Relaxation rate of a facilitated spin chain with a softened constraint

In equilibrium the sites of an infinite chain independently hold 0 or 1, with probabilities 1/3 and 2/3. Site i is redrawn at rate 1 if at least one of the sets {i + 1}, {i − 1, i + 2} and {i − 1, i + 3} holds only 1's, and at rate 1/10 otherwise. Bound the generator's gap Δ.

All bounds are rounded outwards (lower ones down, upper ones up). The percentage width comes from the printed bounds, as does the percentage after “at least”, which is rounded down.

Minus the generator is H = Σhᵢ, where hᵢ = g(1 − average over site i), and the rate g depends on the context, which is written with a dot for that site. Comparison with independent sites gives Δ ≥ 1/10.

On 2 free sites (in parentheses) between fixed ones, the nonzero blocks of H are
0(00,01,10,11)000 (and 1 more with this spectrum): [[4,−2,−2,0], [−1,21,0,−20], [−1,0,3,−2], [0,−10,−1,11]]/30, characteristic polynomial x(10x − 1)(100x² − 120x + 17), eigenvalues 0, 1/10, (6 − √19)/10, (6 + √19)/10
0(00,01,10,11)001 (and 3 more with this spectrum): [[4,−2,−2,0], [−1,21,0,−20], [−1,0,21,−20], [0,−10,−10,20]]/30, characteristic polynomial x(10x − 7)(10x² − 15x + 2), eigenvalues 0, (15 − √145)/20, 7/10, (15 + √145)/20
0(00,01,10,11)100 (and 5 more with this spectrum): [[22,−20,−2,0], [−10,30,0,−20], [−1,0,21,−20], [0,−10,−10,20]]/30, eigenvalues 0, 1/2, 1, 8/5
1(00,01,10,11)100 (and 3 more with this spectrum): [[4,−2,−2,0], [−1,3,0,−2], [−1,0,3,−2], [0,−1,−1,2]]/3, eigenvalues 0, 1 (×2), 2

On 3 free sites, the slowest blocks of H are
0(000,001,010,011,100,101,110,111)000: [[6,−2,−2,0,−2,0,0,0], [−1,23,0,−20,0,−2,0,0], [−1,0,23,−2,0,0,−20,0], [0,−10,−1,31,0,0,0,−20], [−1,0,0,0,5,−2,−2,0], [0,−1,0,0,−1,22,0,−20], [0,0,−10,0,−1,0,13,−2], [0,0,0,−10,0,−10,−1,21]]/30, characteristic polynomial x(10x − 1)(10x − 11)(100x² − 120x + 17)(500x³ − 1200x² + 685x − 99), eigenvalues 0, 1/10, (6 − √19)/10, 0.225, 0.538, …
1(000,001,010,011,100,101,110,111)000: [[6,−2,−2,0,−2,0,0,0], [−1,41,0,−20,0,−20,0,0], [−1,0,23,−2,0,0,−20,0], [0,−10,−1,31,0,0,0,−20], [−1,0,0,0,5,−2,−2,0], [0,−10,0,0,−1,31,0,−20], [0,0,−10,0,−1,0,13,−2], [0,0,0,−10,0,−10,−1,21]]/30, characteristic polynomial x(10x − 1)(100x² − 120x + 17)(10000x⁴ − 44000x³ + 64400x² − 35720x + 5303), eigenvalues 0, 1/10, (6 − √19)/10, 0.229, 1.02, …

Upper bounds. A test function Σₓe^(ikx)uₓ gives Δ ≤ f/S, its Dirichlet form over its variance, per site. Below, [w] is 1 where the string w occurs and 0 elsewhere. For u = [0000] at k = 0, f sums probability × rate × |change|² over one direction of each move that contributes: 000(1→0)000 2/2187 × 1/30 × 16; 000(1→0)001 4/2187 × 1/30 × 9; 000(1→0)01 4/729 × 1/30 × 4; 000(1→0)1 4/243 × 1/3 × 1; 100(1→0)000 4/2187 × 1/30 × 9; 100(1→0)001 8/2187 × 1/30 × 4; 100(1→0)01 8/729 × 1/30 × 1; 10(1→0)000 4/729 × 1/30 × 4; 10(1→0)001 8/729 × 1/30 × 1; 1(1→0)000 4/243 × 1/30 × 1. S is the Fourier sum of the covariances at all distances, and both come from unrounded values. The best few distinct bounds from each length of string, with k the best multiple of π/2 or π/3 for each u:
u | mean | covariance at distance 0, 1, … | k | S | f | Δ ≤
[0] | 1/3 | 2/9 | 0 | 2/9 | 79/405 | 79/90
[00] | 1/9 | 8/81, 2/81 | 0 | 4/27 | 14/135 | 7/10
[10] | 2/9 | 14/81, −4/81 | π | 22/81 | 113/405 | 113/110
[000] | 1/27 | 26/729, 8/729, 2/729 | 0 | 46/729 | 131/3645 | 131/230
[101] | 4/27 | 92/729, −16/729, 8/729 | π | 140/729 | 124/729 | 31/35
[0000] | 1/81 | 80/6561, 26/6561, 8/6561, 2/6561 | 0 | 152/6561 | 338/32805 | 169/380
[00000] | 1/243 | 242/59049, 80/59049, 26/59049, 8/59049, … | 0 | 158/19683 | 235/59049 | 235/474
[000000] | 1/729 | 0.00137, 0.000455, 80/531441, 26/531441, … | 0 | 1444/531441 | 802/531441 | 401/722
Optimizing u on 2, 3, 7, 9 sites (2, 4, 64, 256 parameters, 0.5 s) gives Δ ≤ 0.697, 0.517, 0.3836, 0.3834 at k = 0.

Lower bounds. Let εₘ be the least nonzero level of m consecutive terms with the worst fixed boundary. Terms more than 3 apart commute, so their products are ≥ 0, and ‖h‖ ≤ 1. Squaring the block and adding its translates, as Knabe did, then gives Δ ≥ (mεₘ − 3²)/(m − 3), which no length below makes positive. More flexibly, a semidefinite program makes Σᵢⱼhᵢhⱼ/(m − |i − j|) − γΣhᵢ/m + Y⊗1 − 1⊗Y ≥ 0 on the block, where Y acts on the excited states of m − 1 terms, within each class of strings that they connect. Over all translates Y cancels and only distant products are missing, so H² ≥ γH and Δ ≥ γ.
m | largest matrix | εₘ ≥ | that boundary | unknowns in Y | γ | seconds
4 | 16 | 1/10 | 0…000 | 448 | 0.359 | 0.2
5 | 32 | 1/10 | 0…000 | 1920 | 0.3798 | 2
6 | 64 | 1/10 | 0…000 | – | not run | 0.02
7 | 128 | 0.099999 | 0…000 | – | not run | 0.1
8 | 256 | 0.099999 | 0…000 | – | not run | 0.5

What mattered at m = 5. Each version of that inequality is limited by a worst block state (uncertified), whose products at distance 0, 1, … add up to about the best γ, in units of its energy. With Y = 0 it has ≈0, ≈0, ≈0, ≈0, 100% of its energy on successive terms (averaged over degenerate states), whereas Y forces equal shares.
version | % of its energy in the leading contexts | products by distance | γ
Y = 0 | 1·000: 67, 0·000: 33 | 0.1000, ≈0, ≈0, ≈0, ≈0 | 0.0999
no products beyond distance 3 | 0·000: 34, 0·111: 19, 0·001: 12, 0·110: 9, the rest: 26 | 0.459, −0.216, 0.093, 0.026 | 0.362
full | 0·000: 25, 0·111: 22, 0·001: 13, 0·110: 10, the rest: 30 | 0.521, −0.247, 0.093, 0.001, 0.012 | 0.3798

So 0.3798 ≤ Δ ≤ 0.3834, a width of 0.94% of the upper bound. The level ε₈ ≤ 0.100001, with ≈0, ≈0, ≈0, ≈0, ≈0, ≈0, ≈0, 100% of its energy on successive terms (averaged over its degenerate states), lies at least 73% below Δ: the ends put it inside the bulk gap.